The transverse-field Ising model on an 11-site fragment of the kagome lattice, at Γ = 2

With Pauli matrices on 11 sites, H = C − Γ Σ Xᵢ and C = Σ J ZᵢZⱼ over 14 bonds:
J = 1 on 1–2, 2–3, 2–5, 3–4, 3–5, 5–7, 5–8, 6–7, 6–10, 7–8, 7–10, 8–9, 8–11, 9–11
Bound the lowest energy E₀.

Bounds are rounded outwards (lower ones down, upper ones up), and the values g(b) are rounded down before they are summed. Errors come from the printed bounds.

C is least, −6, in 162 configurations, such as {1,3,6,8} down, which frustrates 2–5, 5–7, 7–10, 9–11. So −6 − 11×2 = −28 ≤ E₀ ≤ −22, the energy with every X = 1. Give each site half of its bonds' energy, of size at most ½Σ|J|. Xᵢ anticommutes with that, so E₀ ≥ −2×√(2² + 0.5²) − 4×√(2² + 1²) − 2×√(2² + 1.5²) − 3×√(2² + 2²) ≥ −26.553. That ignores frustration. Sharing out only 0.65C, and bounding the rest by C's minimum, E₀ ≥ −0.35×6 − 2×√(2² + 0.325²) − 4×√(2² + 0.65²) − 2×√(2² + 0.975²) − 3×√(2² + 1.3²) ≥ −26.171.

No off-diagonal element is positive, so E₀ ≥ min Hψ/ψ over configurations, for any ψ > 0 (Barta). Take ψ = r^(C/2) with r = 0.814. If flipping site i raises C by 2bᵢ, then Hψ/ψ = Σ g(bᵢ) with g(b) = −b/2 − 2×0.814ᵇ, which is at least −2.879 at b = 4, −2.579 at 3, −2.326 at 2, −2.128 at 1, −2 at 0, −1.958 at −1, −2.019 at −2, −2.209 at −3, −2.556 at −4. The worst configuration at each value of C:
C | configurations | down spins of the worst | Hψ/ψ
−6 | 162 | {1,3,6,8} | g(4) + g(3) + g(2) + 3g(1) + 5g(0) ≥ −24.168
−4 | 324 | {2,6,8} | g(4) + g(3) + g(2) + g(1) + 5g(0) + 2g(−1) ≥ −23.828
−2 | 378 | {1,3,7} | g(4) + g(3) + 3g(1) + 3g(0) + 3g(−2) ≥ −23.899
0 | 432 | {2,7} | g(4) + g(3) + g(1) + 3g(0) + 2g(−1) + 3g(−2) ≥ −23.559
2 | 324 | {1,3,6} | g(3) + g(2) + 3g(1) + g(0) + 4g(−2) + g(−4) ≥ −23.921
4 | 216 | {2,6} | g(3) + g(2) + g(1) + g(0) + 2g(−1) + 4g(−2) + g(−4) ≥ −23.581
6 | 132 | {1,3} | g(3) + 3g(1) + 5g(−2) + 2g(−4) ≥ −24.17
8 | 48 | {2} | g(3) + g(1) + 2g(−1) + 5g(−2) + 2g(−4) ≥ −23.83
10 | 26 | {1,4} | 2g(1) + 2g(−1) + 4g(−2) + 3g(−4) ≥ −23.916
12 | 4 | {1} | g(1) + 2g(−1) + 4g(−2) + g(−3) + 3g(−4) ≥ −23.997
14 | 2 | {} | 2g(−1) + 4g(−2) + 2g(−3) + 3g(−4) ≥ −24.078
So Barta's bound is E₀ ≥ −24.17.

The eigenvector certifies −23.43612 ≤ E₀ ≤ −23.43611. It has mean X ≈ 0.95, and weight ≈ 0.24 on the 162 minima of C. Optimized Barta and Rayleigh bounds, with sizes counted after symmetry, and errors from that upper end relative to the 1.43611 that it gains below −22:
  log ψ ∝ C (1 parameter): −24.166 (51%) and −23.422 (0.98%)
  a weight per bond (7 parameters): −23.903 (33%) and −23.425 (0.77%)
  + ZᵢZⱼ at distance 2 (12 parameters, 0.1 s): −23.533 (6.7%) and −23.43557 (0.038%)
  + all ZᵢZⱼ (17 parameters): −23.515 (5.5%) and −23.43590 (0.015%)
  + any function of each bᵢ (22 parameters, 0.1 s): −23.452 (1.1%) and −23.43609 (<0.01%)
Minimizing ⟨H⟩ subject only to ⟨O†O⟩ ≥ 0 needs no enumeration. It gives −23.497 (4.2%; 56 moments) with O spanned by 1 and single Paulis, −23.497 (4.2%; 111 moments) with bond ZZ too and −23.43659 (0.033%; 539 moments, 0.4 s) with all bond strings.

The two simple lower bounds at other fields, each retuned, with wC shared out among the sites and the rest bounded by C's minimum:
Γ | w | anticommutation ≥ | r | Barta ≥ | E₀ ≤
0.25 | 0.1 | −8.54 | 0.5 | −7.74 | −7.30
1 | 0.35 | −16.09 | 0.711 | −14.26 | −13.40
3 | 1 | −36.26 | 0.8636 | −34.62 | −34.01
10 | 1 | −111.05 | 0.9529 | −110.57 | −110.33